The ground-state spin of spins 5/2 on a gyroelongated hexagonal bipyramid

All 14 sites have spin s = 5/2. H = Σ J Sᵢ·Sⱼ over 36 bonds:
J = 2 on the path 1–2–…–12, 1–6, 1–7, 1–8, 2–8, 2–9, 3–9, 3–10, 4–10, 4–11, 5–11, 5–12, 6–12, 7–12
J = 1 on 1–13, 2–13, 3–13, 4–13, 5–13, 6–13, 7–14, 8–14, 9–14, 10–14, 11–14, 12–14
Without diagonalizing, which total spin from 0 to 35 has the least energy E(S)? M is the total Sᶻ.

Bounds are rounded outwards (lower ones down, upper ones up). Differences and the percentage come from the printed bounds.

Lieb–Mattis fails on the loop 1–2–8–1, with its 3 antiferromagnetic bonds. A best collinear state turns 2, 4, 6, 7, 9, 11 down and frustrates 12 bonds, for an energy −375 + 2×112.5 = −150 and |M| = 5. Others tie with it at |M| = 0.

S(A) sums the spins on the sites A, and a ⊗ b → c gives the sizes of two spins and of their sum. In a coupled state Sᵢ acts as gᵢS(A) (projection theorem), with g = 1 at first. Joining A to B adds the energy K times the product S(A)·S(B), where K = Σ J gᵢgⱼ over the bonds between them:
  Align S(1,3,5) to 15/2: g = 1/3.
  Align S(2,4,6) to 15/2: g = 1/3.
  Align S(7,9,11) to 15/2: g = 1/3.
  Align S(8,10,12) to 15/2: g = 1/3.
  S(7,9,11) with S(8,10,12), 15/2 ⊗ 15/2 → 3: product (12 − 63.75 − 63.75)/2 = −57.75, K = 6×2×(1/3)×(1/3) = 4/3, energy −77; g scales by 1/2 and 1/2.
  S(1,3,5) with S(2,4,6), 15/2 ⊗ 15/2 → 3: product (12 − 63.75 − 63.75)/2 = −57.75, K = 6×2×(1/3)×(1/3) = 4/3, energy −77; g scales by 1/2 and 1/2.
  S(7…12) with S₁₃, 3 ⊗ 5/2 → 11/2: product (35.75 − 12 − 8.75)/2 = 7.5, K = 0, energy 0; g scales by (12 + 7.5)/35.75 = 6/11 and 5/11.
  S(1…6) with S(7…13), 3 ⊗ 11/2 → 5/2: product (8.75 − 12 − 35.75)/2 = −19.5, K = 12×2×(1/11)×(1/6) + 6×1×(1/6)×(5/11) = 9/11, energy −351/22; g scales by (12 − 19.5)/8.75 = −6/7 and 13/7.
  S(1…13) with S₁₄, 5/2 ⊗ 5/2 → 0: product (0 − 8.75 − 8.75)/2 = −8.75, K = 6×1×(13/77) = 78/77, energy −195/22.
So min E ≤ −2×77 − 351/22 − 195/22 = −1967/11, with S = 0. A matrix-product state certifies E(0) ≤ −188.92. Any sector with a lower bound above that is out.

Split H − 14M into solvable pieces and their symmetry images, whose minima add up to a lower bound. M′ is a piece's own M:
  0.5 S₁·S₂ − M′ is least at 5/2 ⊗ 5/2 → 1: 0.5×(−7.75) − 1×1 = −4.875 [12 images]
  0.5 S(1,2,8)² − 2.5M′ is least at spin 3/2: 0.5×3.75 − 2.5×(3/2) = −1.875 [12 images]
  0.25 S(1,2,13)² − 2.25M′ is least at spin 7/2: 0.25×15.75 − 2.25×(7/2) = −3.9375 [12 images]
Bonds in several pieces get their full J: 1 + 2×0.5 = 2 on 1–2; 2×1 = 2 on 1–7; 2×0.5 = 1 on 1–13 (and bonds equivalent by symmetry). The pieces' fields total 3×2.5 + 2×2.25 + 2×1 = 14 on 1…12; 6×2.25 = 13.5 on 13, 14. The field missing on single spins costs at most 2×0.5×(5/2) = 2.5. Subtract the squares' s(s+1) terms, 236.25. The sum is −12×4.875 − 12×1.875 − 12×3.9375 − 2.5 − 236.25 = −367, so at M = S, E(S) ≥ −367 + 14S. That reaches −188.92 at S ≈ 12.72, and excludes S ≥ 13.

A moment bound minimizes ⟨H⟩ requiring only ⟨O†O⟩ ≥ 0 for spin polynomials O of a given degree (at degree 3, scalars and vectors on connected sites), and that S² acts as S(S+1) in the moments used. Optimality adds two facts about a sector's lowest state: ⟨[H, Sᵢ·Sⱼ×Sₖ]⟩ = 0, and ⟨[O, [H, O]]⟩ ≥ 0 for O = Σ c Sᵢ·Sⱼ. Certified bounds on E(S) (costs are for S = 0), with a dash where one wasn't run:
S | multiplets | degree 1 (9 moments, <0.1 s) ≥ | degree 2 (231, 0.2 s) ≥ | + optimality (231, 0.6 s) ≥ | + degree 3 (2557, 18 s) ≥ | trial ≤
0 | 5.6×10⁷ | −223.13 | −195.54 | −194.26 | −191.64 | −188.92
1 | 1.7×10⁸ | −222.46 | −194.91 | −193.68 | −191.13 | −188.06
2 | 2.6×10⁸ | −221.13 | −193.63 | −192.48 | −189.99 | −186.72
3 | 3.4×10⁸ | −219.13 | −191.71 | −190.65 | −188.20 | –
4 | 4.0×10⁸ | −216.46 | −189.13 | −188.16 | – | –
5 | 4.4×10⁸ | −213.13 | −185.86 | – | – | –
6 | 4.5×10⁸ | −209.13 | −181.85 | – | – | –
7 | 4.4×10⁸ | −204.46 | −177.02 | – | – | –
8 | 4.2×10⁸ | −199.13 | −171.28 | – | – | –
9 | 3.8×10⁸ | −193.07 | −164.57 | – | – | –
10 | 3.3×10⁸ | −186.03 | – | – | – | –
11 | 2.8×10⁸ | −177.99 | – | – | – | –
12 | 2.3×10⁸ | −168.95 | – | – | – | –
The spins not listed are already excluded.

Degree 1 removes S = 10, 11 and 12; degree 2 removes S = 5 to 9; optimality removes S = 4; degree 3 removes S = 3. E(0) is enclosed to 2.72 (1.4% of 188.92). The bounds don't decide among S = 0, 1 and 2. The trial energy for S = 1 is 0.86 above that for 0, and E(1) is enclosed to 3.07.

Uncertified, symmetrized ⟨Sᵢ·Sⱼ⟩ at S = 0 in the last relaxation (trial state in brackets), for one bond of each symmetry class: −5.63 (−6.13) on 1–2, −1.46 (−0.90) on 1–7, −1.78 (−1.67) on 1–13.